Seven quantum particles joined as a network of 11 bonds: bounds from springs

Seven distinguishable particles of mass 1, except that number 7 has mass 10, move in the two-dimensional continuum at zero total momentum. They are bonded along 16, 17, 26, 27, 36, 37, 46, 47, 56, 57, 67, and H = Σpᵢ²/2mᵢ + Σ_bonds v(r), with ħ = 1. Bound the ground-state energy E for v = √r and v = r^(3/2).

Bounds are rounded outwards (lower ones down, upper ones up), and the constants in their formulas in the safe direction. Percentages come from the printed numbers.

If the kinetic energy is at least Σap², with each p conjugate to its bond, then E is at least the sum of the lowest levels e(a) of ap² + v. The naive split divides each particle's 1/2m equally among its bonds. Any springs kr²/2 on the bonds give a split that wastes nothing: if their ground state has ⟨r²⟩ = D on a bond, then a = kD²/2 and p = Σₗ⟨rₗ·r⟩pₗ/⟨r²⟩ (optimized Hall–Post). In the tables D, a and e are rounded down in turn, and sums count each bond of a row. For k = 1 the normal modes' z = ω² solve (5z − 8)(z − 2)⁴(z − 7) = 0, and are 1.60, 2, 2, 2, 2, 7, so Σω = ΣD ≈ 9.57.
bonds | naive a | D | a
16, 26, 36, 46, 56 | 1/4 + 1/12 = 1/3 | 1.01924 | 0.51942
17, 27, 37, 47, 57 | 1/4 + 1/120 = 31/120 | 0.78910 | 0.31133
67 | 1/12 + 1/120 = 11/120 | 0.52578 | 0.13822

For v = √r, scaling gives e(a) ≥ 1.51575 a^(1/5). The best springs obey k ∝ 1/D^(3/4), solved by iteration (0.05 s) and rounded.
bond | naive e | e at k = 1 | tuned k | D | a | e
16 (×5) | 1.216 | 1.3296 | 0.58 | 1.27209 | 0.46928 | 1.3029
17 (×5) | 1.156 | 1.2002 | 0.72 | 0.96193 | 0.33311 | 1.2165
67 | 0.939 | 1.0203 | 1 | 0.62061 | 0.19257 | 1.0902
Summing over bonds gives E ≥ 12.799 (naive), 13.6693 (k = 1) and 13.6872 (tuned k). Parabolas α + 0.588 kr²/2 that touch v lie above it, so envelope theory gives Σα + Σω ≤ 8.935 + 7.773 × √0.588, and E ≤ 14.896. A Gaussian with variances sD has ⟨H⟩ ≤ 1.9432/s + 12.018 s^(1/4), so E ≤ 13.769 at s = 0.706. Write it as exp(−ρ²/4s). Any function of this hyperradius ρ sees at most −0.64774∇² + 6.5602 √ρ in 12 dimensions, the operator that reproduces those terms, so E ≤ 13.751.
Thus 13.6872 ≤ E ≤ 13.751. Relative to the best upper bound, the three splits fall short by 6.9%, 0.59% and 0.46%, and the envelope misses by 8.3%. Tuning the springs closes 22% of the gap left at k = 1.

For v = r^(3/2), scaling gives e(a) ≥ 1.88446 a^(3/7). The best springs obey k ∝ 1/D^(1/4), solved by iteration (0.05 s) and rounded.
bond | naive e | e at k = 1 | tuned k | D | a | e
16 (×5) | 1.176 | 1.42320 | 0.84 | 1.09546 | 0.50401 | 1.40494
17 (×5) | 1.055 | 1.14286 | 0.9 | 0.84109 | 0.31834 | 1.15382
67 | 0.676 | 0.80697 | 1 | 0.55570 | 0.15440 | 0.84618
Summing over bonds gives E ≥ 11.831 (naive), 13.63727 (k = 1) and 13.63998 (tuned k). Parabolas α + 1.89 kr²/2 that touch v lie above it, so envelope theory gives Σα + Σω ≤ 2.037 + 8.942 × √1.89, and E ≤ 14.331. A Gaussian with variances sD has ⟨H⟩ ≤ 2.23540/s + 16.0579 s^(3/4), so E ≤ 13.655 at s = 0.382. Functions of its hyperradius see at most −0.745134∇² + 2.52924 ρ^(3/2) in 12 dimensions, so E ≤ 13.651.
Thus 13.63998 ≤ E ≤ 13.651. Relative to the best upper bound, the three splits fall short by 13%, 0.10% and 0.081%, and the envelope misses by 5.0%. Tuning the springs closes 20% of the gap left at k = 1.